Ising chain, with J₁, J₃, J₄, K and h

An infinite chain has spins σ = ±1. The energy is the sum over i of w = J₁σᵢ₋₁σᵢ + J₃σᵢ₋₃σᵢ + J₄σᵢ₋₄σᵢ + Kσᵢ₋₄σᵢ₋₃σᵢ₋₁σᵢ − hσᵢ. Bound the least energy per site, E₀, over all sequences, for (J₁, J₃, J₄, K, h) = (−1, 1, 2, 2, 1), (2, 4, 3, −1, 10) and (2, 1, 2, 1, 5).

A sequence is a walk v → v′ on 16 states, the last four symbols, and w(x) is the cost of appending x. For any function u, u(v′) − u(v) telescopes, so E₀ ≥ min [w + u(v′) − u(v)] over all steps. Any cycle's mean cost is an upper bound, and the best u reaches the minimum mean cycle.

For (−1, 1, 2, 2, 1), no step is cheaper than appending + to −+++, so E₀ ≥ −1 + 1 − 2 − 2 − 1 = −5. Let fₖ(v) = min [w + fₖ₋₁(v′)], with f₀ = 0, be the least cost of k steps from v.

v | w(+) | w(−) | f₁ | f₂ | f₃ | f₄ | f₅ | f₆ | f₇ | f₈
++++ | 3 | −3 | −3 | −4 | −5 | −8 | −13 | −16 | −19 | −24
+++− | 1 | −1 | −1 | −2 | −5 | −10 | −13 | −16 | −21 | −24
++−+ | 3 | −3 | −3 | −6 | −7 | −10 | −15 | −18 | −21 | −26
++−− | 1 | −1 | −1 | −4 | −9 | −12 | −15 | −20 | −23 | −24
+−++ | −3 | 3 | −3 | −8 | −11 | −12 | −13 | −16 | −21 | −24
+−+− | 3 | −3 | −3 | −4 | −7 | −12 | −15 | −18 | −23 | −26
+−−+ | −3 | 3 | −3 | −6 | −11 | −14 | −15 | −18 | −19 | −24
+−−− | 3 | −3 | −3 | −8 | −11 | −14 | −19 | −22 | −23 | −26
−+++ | −5 | 5 | −5 | −8 | −9 | −10 | −13 | −18 | −21 | −24
−++− | 1 | −1 | −1 | −2 | −5 | −10 | −13 | −16 | −21 | −24
−+−+ | −5 | 5 | −5 | −8 | −13 | −16 | −17 | −18 | −21 | −26
−+−− | 1 | −1 | −1 | −4 | −9 | −12 | −15 | −20 | −23 | −24
−−++ | −3 | 3 | −3 | −8 | −11 | −12 | −13 | −16 | −21 | −24
−−+− | −5 | 5 | −5 | −10 | −13 | −18 | −21 | −22 | −23 | −26
−−−+ | −3 | 3 | −3 | −6 | −11 | −14 | −15 | −18 | −19 | −24
−−−− | −5 | 5 | −5 | −8 | −11 | −16 | −19 | −20 | −23 | −24

Cutting the walk into free pieces of k steps gives E₀ ≥ min fₖ/k = −5, −5, −13/3, −9/2, −21/5, −11/3, −23/7, −13/4. Karp's algorithm finds the cycle (++++−−−−), which gives E₀ ≤ −3, leaving gaps of 25%, 25%, 17%, 19%, 15%, 8.3%, 3.6%, 3.1%. Gaps are relative to the full range of the energy per site, from the minimum to the maximum mean cycle, 8. Take u = min [fₖ + 3k] over k = 0 to 8. Then no excess Δ = w + u(v′) − u(v) + 3 is negative:

v | u | Δ(+) | Δ(−)
++++ | 0 | 6 | 0
+++− | 0 | 2 | 0
++−+ | −2 | 6 | 0
++−− | −2 | 4 | 0
+−++ | −2 | 0 | 8
+−+− | −2 | 4 | 0
+−−+ | −2 | 0 | 2
+−−− | −4 | 8 | 0
−+++ | −2 | 0 | 10
−++− | 0 | 2 | 0
−+−+ | −4 | 0 | 10
−+−− | −2 | 4 | 0
−−++ | −2 | 0 | 8
−−+− | −6 | 0 | 12
−−−+ | −2 | 0 | 2
−−−− | −4 | 0 | 8

Δ vanishes along −−−− → −−−+ → −−++ → −+++ → ++++ → +++− → ++−− → +−−− → −−−−, which repeats (++++−−−−), so E₀ = (J₁ − J₃ − 2J₄)/2 = −3. No other cycle ties. A cheapest fault, …(++++−−−−) ++++−+−−−− (++++−−−−)…, pays 2 on +++− → ++−+. Now vary J₃ alone. As E₀ is concave, certificates at the crossings and limits (not shown) prove the whole table.

a ground state | E₀ | range
(++−) | (4 + 3J₃)/3 | J₃ ≤ −17/3
(++−+−−+−) | (J₃ − 3)/2 | −17/3 ≤ J₃ ≤ −3
(++++−+−−+−) | (J₃ − 12)/5 | −3 ≤ J₃ ≤ −4/3
(++++−+−−−−+−) | −8/3 | −4/3 ≤ J₃ ≤ 1/3
(++++−−−−) | (−5 − J₃)/2 | 1/3 ≤ J₃ ≤ 19/3
(++++−−−) | (−8 − 5J₃)/7 | 19/3 ≤ J₃ ≤ 15/2
(+++−−−) | 1 − J₃ | J₃ ≥ 15/2

For (2, 4, 3, −1, 10), no step is cheaper than appending + to −−+−, so E₀ ≥ −2 − 4 − 3 + 1 − 10 = −18.

v | w(+) | w(−) | f₁ | f₂ | f₃ | f₄ | f₅
++++ | −2 | 2 | −2 | −4 | −6 | −14 | −22
+++− | −4 | 4 | −4 | −6 | −16 | −24 | −38
++−+ | −2 | 2 | −2 | −12 | −18 | −26 | −32
++−− | −4 | 4 | −4 | −12 | −28 | −42 | −48
+−++ | −8 | 8 | −8 | −14 | −16 | −18 | −22
+−+− | −14 | 14 | −14 | −20 | −28 | −34 | −36
+−−+ | −8 | 8 | −8 | −24 | −30 | −32 | −34
+−−− | −14 | 14 | −14 | −30 | −46 | −52 | −54
−+++ | −6 | 6 | −6 | −8 | −10 | −12 | −20
−++− | −12 | 12 | −12 | −14 | −24 | −30 | −38
−+−+ | −6 | 6 | −6 | −14 | −20 | −22 | −28
−+−− | −12 | 12 | −12 | −20 | −36 | −42 | −44
−−++ | −16 | 16 | −16 | −22 | −24 | −26 | −28
−−+− | −18 | 18 | −18 | −24 | −32 | −38 | −40
−−−+ | −16 | 16 | −16 | −32 | −38 | −40 | −42
−−−− | −18 | 18 | −18 | −34 | −50 | −56 | −58

So E₀ ≥ min fₖ/k = −18, −17, −50/3, −14, −58/5. Karp's algorithm finds the cycle (++++−−−), which gives E₀ ≤ −6, leaving gaps of 50%, 46%, 44%, 33%, 23%. Gaps are relative to the full range, 24. Take u = min [fₖ + 6k] over k = 0 to 5. Then no excess Δ = w + u(v′) − u(v) + 6 is negative:

v | u | Δ(+) | Δ(−)
++++ | 0 | 4 | 0
+++− | −8 | 8 | 0
++−+ | −2 | 4 | 0
++−− | −18 | 8 | 0
+−++ | −2 | 0 | 8
+−+− | −10 | 0 | 12
+−−+ | −12 | 0 | 12
+−−− | −28 | 0 | 16
−+++ | 0 | 0 | 4
−++− | −8 | 0 | 8
−+−+ | −2 | 0 | 4
−+−− | −18 | 0 | 8
−−++ | −10 | 0 | 24
−−+− | −14 | 0 | 20
−−−+ | −20 | 0 | 28
−−−− | −32 | 0 | 24

Δ vanishes along +−−− → −−−+ → −−++ → −+++ → ++++ → +++− → ++−− → +−−−, which repeats (++++−−−), so E₀ = (3J₁ − 5J₃ − 5J₄ + 3K − h)/7 = −6. No other cycle ties. A cheapest fault, …(++++−−−) +++−−− (++++−−−)…, pays 4 on −+++ → +++−. Now vary h ≥ 0 alone.

a ground state | E₀ | range
(+++−−−) | −16/3 | 0 ≤ h ≤ 16/3
(++++−−−) | (−32 − h)/7 | 16/3 ≤ h ≤ 14
(++++−+−) | (−4 − 3h)/7 | 14 ≤ h ≤ 15
(+) | 8 − h | h ≥ 15

For (2, 1, 2, 1, 5), no step is cheaper than appending + to −−+−, so E₀ ≥ −2 − 1 − 2 − 1 − 5 = −11.

v | w(+) | w(−) | f₁ | f₂ | f₃ | f₄ | f₅ | f₆
++++ | 1 | −1 | −1 | −6 | −7 | −12 | −17 | −20
+++− | −5 | 5 | −5 | −6 | −11 | −16 | −19 | −24
++−+ | 1 | −1 | −1 | −6 | −11 | −14 | −19 | −20
++−− | −5 | 5 | −5 | −8 | −13 | −18 | −21 | −26
+−++ | −3 | 3 | −3 | −8 | −9 | −14 | −15 | −20
+−+− | −5 | 5 | −5 | −10 | −13 | −18 | −19 | −24
+−−+ | −3 | 3 | −3 | −8 | −13 | −16 | −21 | −22
+−−− | −5 | 5 | −5 | −10 | −15 | −20 | −21 | −26
−+++ | −5 | 5 | −5 | −6 | −11 | −12 | −17 | −22
−++− | −7 | 7 | −7 | −8 | −13 | −18 | −21 | −26
−+−+ | −5 | 5 | −5 | −8 | −13 | −14 | −19 | −20
−+−− | −7 | 7 | −7 | −10 | −15 | −20 | −23 | −28
−−++ | −5 | 5 | −5 | −10 | −11 | −16 | −17 | −22
−−+− | −11 | 11 | −11 | −16 | −19 | −24 | −25 | −30
−−−+ | −5 | 5 | −5 | −10 | −15 | −16 | −21 | −22
−−−− | −11 | 11 | −11 | −16 | −21 | −26 | −27 | −32

So E₀ ≥ min fₖ/k = −11, −8, −7, −13/2, −27/5, −16/3. Karp's algorithm finds the cycle (++++−+−), which gives E₀ ≤ −25/7, leaving gaps of 51%, 30%, 24%, 20%, 13%, 12%. Gaps are relative to the full range, 102/7. Take u = min [fₖ + (25/7)k] over k = 0 to 6. Then no excess Δ = w + u(v′) − u(v) + 25/7 is negative:

v | u | Δ(+) | Δ(−)
++++ | 0 | 32/7 | 0
+++− | −18/7 | 0 | 46/7
++−+ | −8/7 | 34/7 | 0
++−− | −32/7 | 0 | 52/7
+−++ | −6/7 | 0 | 20/7
+−+− | −26/7 | 0 | 40/7
+−−+ | −22/7 | 6/7 | 0
+−−− | −40/7 | 0 | 18/7
−+++ | −10/7 | 0 | 52/7
−++− | −32/7 | 0 | 74/7
−+−+ | −16/7 | 0 | 50/7
−+−− | −46/7 | 0 | 80/7
−−++ | −20/7 | 0 | 48/7
−−+− | −68/7 | 0 | 124/7
−−−+ | −30/7 | 0 | 22/7
−−−− | −82/7 | 0 | 102/7

Δ vanishes along +−+− → −+−+ → +−++ → −+++ → ++++ → +++− → ++−+ → +−+−, which repeats (++++−+−), so E₀ = (−J₁ − J₃ − J₄ − 5K − 3h)/7 = −25/7. No other cycle ties. A cheapest fault, …(++++−+−) ++−+− (++++−+−)…, pays 20/7 on +−++ → −++−. Now vary J₃ alone.

a ground state | E₀ | range
(++−) | J₃ − 2 | J₃ ≤ −2
(++−+−−+−) | (J₃ − 6)/2 | −2 ≤ J₃ ≤ −2/3
(++++−+−) | (−24 − J₃)/7 | −2/3 ≤ J₃ ≤ 9/2
(++++−−−) | (−6 − 5J₃)/7 | 9/2 ≤ J₃ ≤ 13/2
(+−) | 1 − J₃ | J₃ ≥ 13/2